Ground-space overlaps and the gap of a 5-state chain with a matrix-product ground state

On an infinite chain with the states |0⟩, |1⟩, |2⟩, |3⟩, |4⟩, Ω has amplitudes ⋯A(s₁)A(s₂)⋯, where
A(0) = [[1,0,0], [0,−2,0], [0,0,1]]
A(1) = [[0,0,2], [2,0,0], [0,−1,0]]
A(2) = [[0,0,1], [−1,0,0], [0,−2,0]]
A(3) = [[0,1,0], [0,0,1], [−2,0,0]]
A(4) = [[0,1,0], [0,0,−2], [1,0,0]]
In H = Σhᵢ, each h projects 2 adjacent sites on the kernel of their density matrix in Ω. Bound the bulk gap Δ.

All bounds are rounded outwards (lower ones down, upper ones up). Percentages come from the printed bounds.

The entries of A(s₁)A(s₂) give the 2-site states that occur in Ω:
(1,1): |00⟩ − 4|13⟩ + 2|14⟩ − 2|23⟩ + |24⟩ + 2|31⟩ − |32⟩ + 2|41⟩ − |42⟩
(1,2): |03⟩ + |04⟩ − 2|11⟩ − 4|12⟩ − |21⟩ − 2|22⟩ − 2|30⟩ − 2|40⟩
(1,3): 2|01⟩ + |02⟩ + 2|10⟩ + |20⟩ + |33⟩ − 2|34⟩ + |43⟩ − 2|44⟩
(2,1): −4|01⟩ + 2|02⟩ + 2|10⟩ − |20⟩ − 2|33⟩ + |34⟩ + 4|43⟩ − 2|44⟩
(2,2): 4|00⟩ + 2|13⟩ + 2|14⟩ − |23⟩ − |24⟩ − |31⟩ − 2|32⟩ + 2|41⟩ + 4|42⟩
(2,3): −2|03⟩ + 4|04⟩ + 4|11⟩ + 2|12⟩ − 2|21⟩ − |22⟩ + |30⟩ − 2|40⟩
(3,1): −2|03⟩ + |04⟩ − 2|11⟩ + |12⟩ − 4|21⟩ + 2|22⟩ − 2|30⟩ + |40⟩
(3,2): −|01⟩ − 2|02⟩ + 2|10⟩ + 4|20⟩ − 2|33⟩ − 2|34⟩ + |43⟩ + |44⟩
(3,3): |00⟩ − |13⟩ + 2|14⟩ − 2|23⟩ + 4|24⟩ − 4|31⟩ − 2|32⟩ + 2|41⟩ + |42⟩
They span 9 of 25 dimensions. Products of length 2 span all 3×3 matrices and 3 sites have exactly 9 zero-energy states. So on any longer stretch those differ only by their end indices, and Ω is the infinite chain's only one.

Lower bounds. Let εₘ be the least nonzero level of m consecutive terms with open ends. Terms more than 1 apart commute, so their products are ≥ 0, and ‖h‖ ≤ 1. Squaring the block and adding its translates, as Knabe did, then gives Δ ≥ (mεₘ − 1)/(m − 1), which no length below makes positive. A semidefinite program also finds a γ for which H² − γH splits into positive m-term pieces and positive distant products, so Δ ≥ γ.
m | largest matrix | εₘ ≥ | unknowns in the program | γ | seconds
2 | 42 | 0.2019 | 51 | fails (≈ −0.39) | 0.07
3 | 209 | 0.1953 | 2301 | 0.128 | 8

The transfer map E(X) = ΣA(s)XA(s)ᵀ is [[1,2,5], [5,4,5], [5,5,1]] on X₁₁,X₂₂,X₃₃ and [[−2,−1,3], [0,−2,−4], [−1,−4,1]] on X₁₂,X₂₃,X₃₁ (likewise transposed). From (x + 4)(x + 1)(x − 11)(x³ + 3x² − 13x − 26)² = 0 its top eigenvalue is λ = 11, with left eigenvector L = diag(1, 1, 1) and right R = diag(3, 5, 4). The next in modulus is −4.60, so the correlation length is 1.15.

Inner products of n-site ground states are entries of Eⁿ, here block by block:
E²: [[36,35,20], [50,51,50], [35,35,51]]; [[1,−8,1], [4,20,4], [1,5,14]]
E³: [[311,312,375], [555,554,555], [465,465,401]]; [[−3,11,36], [−12,−60,−64], [−16,−67,−3]]
They fix δ = ‖G_XY G_YZ − G_XYZ‖, where G projects on the zero-energy states of adjacent stretches X, Y, Z. Following Fannes, Nachtergaele and Werner, cover the chain by blocks XY of m terms, s = |X| = |Z| sites apart. Each is at least εₘ(1 − G), and those projectors add up to an operator with gap at least 1 − 2δ. Averaging over the s placements gives Δ ≥ (s/m)εₘ(1 − 2δ):
2+1+2 sites: δ ≤ 0.607, no bound
2+2+2 sites: δ ≤ 0.224, Δ ≥ (2/3)·0.1953·0.552 ≥ 0.0718
Nachtergaele's martingale method instead sorts an excitation by the leftmost site Z at which it leaves the ground space. If YZ has n sites and m terms, X is infinite and δ√n < 1, then Δ ≥ εₘ(1 − δ√n)²/m:
∞+2+1 sites: δ ≤ 0.25, δ√3 ≤ 0.434, Δ ≥ 0.2019·0.566²/2 ≥ 0.0323
∞+3+1 sites: δ ≤ 0.0995, δ√4 ≤ 0.199, Δ ≥ 0.1953·0.801²/3 ≥ 0.0417

One site has density matrix [[9,0,0,0,0], [0,11,4,0,0], [0,4,9,0,0], [0,0,0,7,−3], [0,0,0,−3,8]]/44. A single mode Σₓe^(ikx)(Oₓ − ⟨O⟩)Ω is orthogonal to Ω, so Δ is at most its energy f/S, where f and S are the Fourier sums over all x of ⟨O₀†HOₓ⟩ and of the connected Cₓ = ⟨O₀†Oₓ⟩. The 9 best distinct bounds from the |s⟩⟨t| (all of these have ⟨O⟩ = 0), with k the best multiple of π/2 or π/3 for each O:
O | C₀, C₁, C₂ | f | k | S | Δ ≤
|0⟩⟨2| | 9/44, −7/242, 35/15972 | 0.243 − 0.0339 cos k | π | 859/3036 | 0.979
|0⟩⟨4| | 2/11, −13/484, 49/7986 | 0.2176 − 0.03273 cos k | π | 0.2604 | 0.962
|1⟩⟨0| | 9/44, −3/242, −8/3993 | 0.2122 − 0.005753 cos k | 2π/3 | 0.2230 | 0.965
|1⟩⟨3| | 7/44, −3/242, 10/1331 | 0.15986 − 0.0074291 cos k | π | 635/3036 | 0.800
|1⟩⟨4| | 2/11, 4/121, 19/5324 | 0.1626 − 0.004465 cos k | 0 | 0.2606 | 0.607
|2⟩⟨0| | 9/44, −7/242, 35/15972 | 0.233 − 0.0159 cos k | π | 859/3036 | 0.880
|3⟩⟨1| | 1/4, −3/242, 10/1331 | 0.326 + 0.00987 cos k | π | 911/3036 | 1.06
|4⟩⟨0| | 9/44, −13/484, 49/7986 | 0.2583 − 0.007543 cos k | π | 0.2831 | 0.940
|4⟩⟨1| | 1/4, 4/121, 19/5324 | 0.332 − 0.000318 cos k | 0 | 0.329 | 1.01
Optimizing a plane wave of one tensor that replaces the A's on 1, 2, 3 sites (36, 180, 900 parameters, 7 s) gives Δ ≤ 0.196, 0.168, 0.166 at k = π.

So 0.128 ≤ Δ ≤ 0.166, a width of 23% of the upper bound. Overlapping blocks reach 43% of the upper bound, and the martingale method 25%.